A semiclassical series with a proved remainder for a deep well on the line

(a) A particle on the line has H = −d²/dx² + V with V = g²F² and F = 4e^x − 3 − e^(−2x) (ħ²/2m = 1). E₀ is its lowest energy. Enclose E₀ for every g > 0.
(b) As in (a), with F = 4e^x − 2 − e^(−x) − e^(−2x).
(c) As in (a), with F = 4e^x − 3e^(−x) − e^(−2x).

Bounds are rounded outwards (lower ones down, upper ones up). Percentage gaps come from the rounded numbers as printed.

(a) Put y = e^(−x) > 0, so that y′ = −y.

If exp(−∫W) decays, E₀ lies between the extremes of the local energy U = V + W′ − W². With W = gF + W₁, U = g(F′ − 2FW₁) + A, where A = W₁′ − W₁². F grows while the corrections stay bounded, so the decay is assured.

Here F′ = 2y² + 4/y, which is 6 where F = 0. W₁ = −(y − 1)(y + 2)/(y² + y + 4) makes the bracket equal to that everywhere, and A = −(y⁴ + 2y³ − 15y² − 10y + 4)/(y² + y + 4)². Now
  (y² + y + 4)²(A + 1) = 24y² + 18y + 12 ≥ 0
  (y² + y + 4)²(3/5 − A) = 8y⁴/5 + 16y³/5 − 48y²/5 − 26y/5 + 68/5 = y(y − 3/2)²(8y/5 + 8) + (54/5)(y − 29/27)² + 154/135 ≥ 0
so 6g − 1 ≤ E₀ ≤ 6g + 3/5.

At three couplings, the last bounds on E₀ and their gap as a share of the energy itself are
g | lower | upper | numerical (uncertified) | gap
1/2 | 2.00 | 3.60 | 3.45 | 46%
2 | 11.00 | 12.60 | 12.49 | 13%
8 | 47.00 | 48.60 | 48.50 | 3.3%

(b) Here F′ = 2y² + y + 4/y, which is 7 where F = 0. W₁ = −(2y² + 3y − 4)/(2(y² + 2y + 4)) makes the bracket equal to that everywhere, and A = −(4y⁴ + 10y³ − 55y² − 64y + 16)/(4(y² + 2y + 4)²). Now
  (y² + 2y + 4)²(A + 1) = 3y³/2 + 103y²/4 + 32y + 12 ≥ 0
  (y² + 2y + 4)²(1/2 − A) = 3y⁴/2 + 9y³/2 − 31y²/4 − 8y + 12 = (y − 1)²(3y²/2 + 15y/2 + 15/4) + 2(y − 2)² + 1/4 ≥ 0
so 7g − 1 ≤ E₀ ≤ 7g + 1/2.

At three couplings, the last bounds on E₀ and their gap as a share of the energy itself are
g | lower | upper | numerical (uncertified) | gap
1/2 | 2.50 | 4.00 | 3.91 | 38%
2 | 13.00 | 14.50 | 14.44 | 10%
8 | 55.00 | 56.50 | 56.45 | 2.7%

(c) Here F′ = 2y² + 3y + 4/y, which is 9 where F = 0. W₁ = −(2y² + 5y − 4)/(2(y + 2)²) makes the bracket equal to that everywhere, and A = −(4y⁴ + 14y³ − 39y² − 112y + 16)/(4(y + 2)⁴). Now
  (y + 2)⁴(A + 1) = 9y³/2 + 135y²/4 + 60y + 12 ≥ 0
  (y + 2)⁴(3/8 − A) = 11y⁴/8 + 13y³/2 − 3y²/4 − 16y + 10 = (y − 1)²(11y²/8 + 37y/4 + 31/8) + (25/2)(y − 7/10)² ≥ 0
so 9g − 1 ≤ E₀ ≤ 9g + 3/8.

At three couplings, the last bounds on E₀ and their gap as a share of the energy itself are
g | lower | upper | numerical (uncertified) | gap
1/4 | 1.25 | 2.63 | 2.57 | 54%
1 | 8.00 | 9.38 | 9.35 | 15%
4 | 35.00 | 36.38 | 36.36 | 3.8%